Proving Temple's hypothesis for ¹Σ⁺, ³Σ⁺ and ³Π in FN¹⁴⁺ at R = 1 bohr

Two electrons move in the continuum around fixed nuclei: F and N are a distance R apart, where R = 1. In atomic units Ĥ = h₁ + h₂ + 1/r₁₂, with h = −∇²/2 − 9/r_F − 7/r_N. Energies omit the nuclear repulsion, 63/1 = 63. The point group is C∞v, of whose rotations about the z axis only multiples of 45° are used to sort the states. In each of the sectors ¹Σ⁺ (totally symmetric), ³Σ⁺ and ³Π (transforming like x), the levels are E₀ ≤ E₁ ≤ …, with each multiplet counted once. How much repulsion must a bound on E₁ keep for Temple's inequality to bound E₀?

Bounds are rounded outwards (lower ones and ρ down, upper ones up). Gaps and widths come from the printed numbers, and the gaps are rounded up.

For a normalized ψ of K symmetrized correlated Gaussians, λ = ⟨Ĥ⟩ is an upper bound and r = (Ĥ − λ)ψ is the residual. If λ < ρ ≤ E₁, then (Ĥ − E₀)(Ĥ − ρ) ≥ 0, which gives Temple's E₀ ≥ λ − ‖r‖²/(ρ − λ). Even with half its kinetic energy, h is certified to stay above −101. So with T the electrons' kinetic energy and any s > 0, Ĥ + c ≥ (T + s)/2 for c = 202 + s/2. Dividing the product by Ĥ + c discounts the residual's short wavelengths, and gives the weighted bound E₀ ≥ λ − μ(ρ + c)/(ρ − λ) for a certified μ ≥ 2⟨r|(T + s)⁻¹|r⟩. Both norms are rounded up far enough to cover the rounding of λ.

The states of h below −7.43 are counted by the eigenvalues above 1 of its Birman–Schwinger kernel. Expanding that in 1300 Sturmians, with a bound on the rest, shows that eigenvalue number 23 is at most 0.983, so there are only 22: 8×σ + 5×π + 2×δ. Gaussian orbitals |i⟩ approximate those, and 4×σ + 2×π more, marked °, allow for correlation. Bounds on their residuals prove h ≥ Σ eᵢ|i⟩⟨i| − 7.43(1 − P), where P projects on all 30. These are the main ones used below, with their radius about the centre of charge, their mean inverse distance from each kind of centre (which shows where they sit) and their e:

orbital | √⟨r²⟩ | ⟨1/r_F⟩ | ⟨1/r_N⟩ | e
1σ | 0.473 | 9.00 | 1.00 | −47.560
2σ | 0.598 | 1.02 | 6.99 | −33.738
3σ | 0.496 | 2.24 | 1.86 | −19.317
1π | 0.664 | 2.13 | 1.16 | −17.148
4σ | 0.90 | 2.36 | 0.79 | −15.418
2π | 0.81 | 1.32 | 1.78 | −13.760
5σ | 1.1 | 0.84 | 1.89 | −12.646
6σ | 0.81 | 1.64 | 1.73 | −10.697
7σ | 1.2 | 1.13 | 1.12 | −9.726
3π | 1.3 | 1.08 | 0.79 | −9.192
4π | 1.1 | 1.15 | 1.19 | −8.908
5π | 1.5 | 0.82 | 0.92 | −7.602
9σ° | 0.90 | 1.45 | 3.96 | −6.251
10σ° | 0.73 | 3.58 | 4.09 | −4.535
6π° | 0.85 | 2.40 | 2.36 | −2.420
11σ° | 0.76 | 4.79 | 4.30 | −1.389
7π° | 0.91 | 2.65 | 2.17 | −0.667

Without repulsion a configuration has its bare energy, the sum of its e. A state with an electron outside P is only known to lie above −47.560 − 7.43 = −54.990, a ceiling on every bound from these orbitals. Bazley's projection restores part of the repulsion: by Cauchy–Schwarz, 1/r₁₂ is at least the operator that is (Q r₁₂ Q)⁻¹ on a set Q of configurations and 0 elsewhere, so that replacement lowers every level. A bound is set either by an eigenvalue of the matrix inside Q or by something left outside. Q starts from the lowest two configurations. Each later step adds the lowest one outside if that holds the bound down, and otherwise the one that gains most at that step. The first few give a certificate: with their bare energies D on a diagonal and a rounded matrix M ≥ Q r₁₂ Q, completing squares in D + M⁻¹ − x leaves as many negative ones as there are eigenvalues below x. That is done with the exact M⁻¹ and shown rounded, without terms under 0.0005, and rounding M and x can leave it a little below the table's row for the same configurations. The conclusions use each table's last row, and not these short certificates. Each table also shows how far below λ the two bounds on E₀ fall with that ρ, rounded up.

¹Σ⁺ has 12·13/2 (σ⊗σ) + 7·8/2 (π⊗π) + 2·3/2 (δ⊗δ) = 109 configurations. With K = 128 (10 s), λ = −89.5765085, ‖r‖² = 32.9, s = 50, c = 227 and μ = 6.03×10⁻⁶.

added to Q | its bare energy | ρ set by | ρ | ρ − λ | Temple gap | weighted gap
nothing |  | 1σ 2σ | −81.30 | 8.2765085 | 3.98 | 0.0001062
(1σ)² | −47.560 − 47.560 = −95.120 | 1σ 2σ | −81.30 | 8.2765085 | 3.98 | 0.0001062
1σ 2σ | −47.560 − 33.738 = −81.298 | Q's matrix | −80.31 | 9.2665085 | 3.56 | 0.0000955
1σ 3σ | −47.560 − 19.317 = −66.877 | Q's matrix | −80.30 | 9.2765085 | 3.55 | 0.0000954
1σ 5σ | −47.560 − 12.646 = −60.206 | Q's matrix | −80.30 | 9.2765085 | 3.55 | 0.0000954
1σ 9σ° | −47.560 − 6.251 = −53.811 | Q's matrix | −80.29 | 9.2865085 | 3.55 | 0.0000953
2σ 3σ | −33.738 − 19.317 = −53.055 | Q's matrix | −80.29 | 9.2865085 | 3.55 | 0.0000953
all 109 |  | Q's matrix | −80.28 | 9.2965085 | 3.54 | 0.0000952

Dropping the repulsion already gives ρ > λ. For the first three, with x = −80.299:

rows of M | rows of M⁻¹, to four decimals | diagonal of D + M⁻¹ − x
0.244  −0.011  −0.047 | 4.1648  0.0719  0.3279 | −10.6562
−0.011  1.011  −0.082 | 0.0719  1.0012  0.1390 | 0.0022
−0.047  −0.082  0.615 | 0.3279  0.1390  1.6696 | 15.0916

The quadratic form is about 15.092(v₃ + 0.022v₁ + 0.009v₂)² − 10.663(v₁ − 0.006v₂)² + 0.0013v₂². Outside Q nothing is below (2σ)² at −67.476, so E₁ ≥ −80.299.

³Σ⁺ has 12·11/2 (σ⊗σ) + 7·6/2 (π⊗π) + 2·1/2 (δ⊗δ) = 88 configurations. With K = 128 (9.2 s), λ = −80.079687, ‖r‖² = 32.5, s = 50, c = 227 and μ = 2.52×10⁻⁵.

added to Q | its bare energy | ρ set by | ρ | ρ − λ | Temple gap | weighted gap
nothing |  | 1σ 3σ | −66.88 | 13.199687 | 2.47 | 0.000306
1σ 2σ | −47.560 − 33.738 = −81.298 | 1σ 3σ | −66.88 | 13.199687 | 2.47 | 0.000306
1σ 3σ | −47.560 − 19.317 = −66.877 | Q's matrix | −65.30 | 14.779687 | 2.20 | 0.000276
1σ 6σ | −47.560 − 10.697 = −58.257 | Q's matrix | −65.23 | 14.849687 | 2.19 | 0.000275
1σ 10σ° | −47.560 − 4.535 = −52.095 | Q's matrix | −65.21 | 14.869687 | 2.19 | 0.000275
1σ 7σ | −47.560 − 9.726 = −57.286 | Q's matrix | −65.18 | 14.899687 | 2.19 | 0.000274
1σ 11σ° | −47.560 − 1.389 = −48.949 | Q's matrix | −65.15 | 14.929687 | 2.18 | 0.000274
all 88 |  | Q's matrix | −65.09 | 14.989687 | 2.17 | 0.000273

Dropping the repulsion already gives ρ > λ. For the first three, with x = −65.233:

rows of M | rows of M⁻¹, to four decimals | diagonal of D + M⁻¹ − x
1.011  −0.079  0.049 | 0.9998  0.1152  −0.0339 | −15.0652
−0.079  0.638  −0.161 | 0.1152  1.6550  0.2904 | 0.0110
0.049  −0.161  0.898 | −0.0339  0.2904  1.1675 | 8.1435

The quadratic form is about −15.065(v₁ − 0.008v₂ + 0.002v₃)² + 8.144(v₃ + 0.036v₂)² + 0.0015v₂². Outside Q nothing is below 1σ 4σ at −62.978, so E₁ ≥ −65.233, against the table's −65.23.

³Π has 12·7 (σ⊗π) + 7·2 (π⊗δ) = 98 configurations. With K = 256 (48 s), λ = −62.82896, ‖r‖² = 35.7, s = 50, c = 227 and μ = 9.45×10⁻⁵. This ψ also reaches ³Φ, which Bazley's bound puts above −54.990.

added to Q | its bare energy | ρ set by | ρ | ρ − λ | Temple gap | weighted gap
nothing |  | 1σ 2π | −61.320 | 1.50896 | 23.7 | 0.01038
1σ 1π | −47.560 − 17.148 = −64.708 | 1σ 2π | −61.320 | 1.50896 | 23.7 | 0.01038
1σ 2π | −47.560 − 13.760 = −61.320 | Q's matrix | −60.223 | 2.60596 | 13.7 | 0.00605
1σ 4π | −47.560 − 8.908 = −56.468 | Q's matrix | −60.187 | 2.64196 | 13.6 | 0.00597
1σ 5π | −47.560 − 7.602 = −55.162 | Q's matrix | −60.163 | 2.66596 | 13.4 | 0.00592
1σ 7π° | −47.560 − 0.667 = −48.227 | Q's matrix | −60.142 | 2.68696 | 13.3 | 0.00587
1σ 6π° | −47.560 − 2.420 = −49.980 | Q's matrix | −60.123 | 2.70596 | 13.2 | 0.00583
all 98 |  | Q's matrix | −60.090 | 2.73896 | 13.1 | 0.00576

Dropping the repulsion already gives ρ > λ. For the first three, with x = −60.189:

rows of M | rows of M⁻¹, to four decimals | diagonal of D + M⁻¹ − x
0.633  −0.179  −0.024 | 1.6737  0.3201  0.0908 | −2.8453
−0.179  0.990  −0.190 | 0.3201  1.1055  0.1958 | −0.0255
−0.024  −0.190  1.112 | 0.0908  0.1958  0.9347 | 4.6557

The quadratic form is about 4.656(v₃ + 0.020v₁ + 0.042v₂)² − 2.847(v₁ − 0.111v₂)² + 0.0014v₂². Outside Q nothing is below 1σ 3π at −56.752, so E₁ ≥ −60.189, against the table's −60.187.

Below, E₀ is enclosed by λ and the smallest gap. Separate Ritz calculations bound E₁ from above. The width of E₀'s enclosure is given relative to the ionization energy (the ion's ground energy, from a separate trial function, less this level's upper bound: −47.518 + 89.576 = 42.058 for ¹Σ⁺, −47.518 + 80.079 = 32.561 for ³Σ⁺, −47.518 + 62.828 = 15.310 for ³Π).

sector | leading configurations of E₀ → E₁ (uncertified) | E₀ | width | E₁ | E₁ − E₀
¹Σ⁺ | (1σ)² (over 99%) → 1σ 2σ (over 99%) | [−89.5766037, −89.5765085] | 0.00023% | [−80.28, −80.075] | [9.296, 9.502]
³Σ⁺ | 1σ 2σ (over 99%) → 1σ 3σ (over 99%) | [−80.079960, −80.079687] | 0.00084% | [−65.09, −64.980] | [14.989, 15.100]
³Π | 1σ 1π (97%) → 1σ 2π (97%) | [−62.83472, −62.82896] | 0.038% | [−60.09, −59.991] | [2.738, 2.844]

The second Ritz value of ψ's Gaussians, −80.008 in ¹Σ⁺ and −64.774 in ³Σ⁺, is above E₁ and would be a false ρ. The lowest triplet is ³Σ⁺, as the same methods give ³Π ≥ −62.83472, ³Δ ≥ −56.913 and at least −54.990 in every other sector.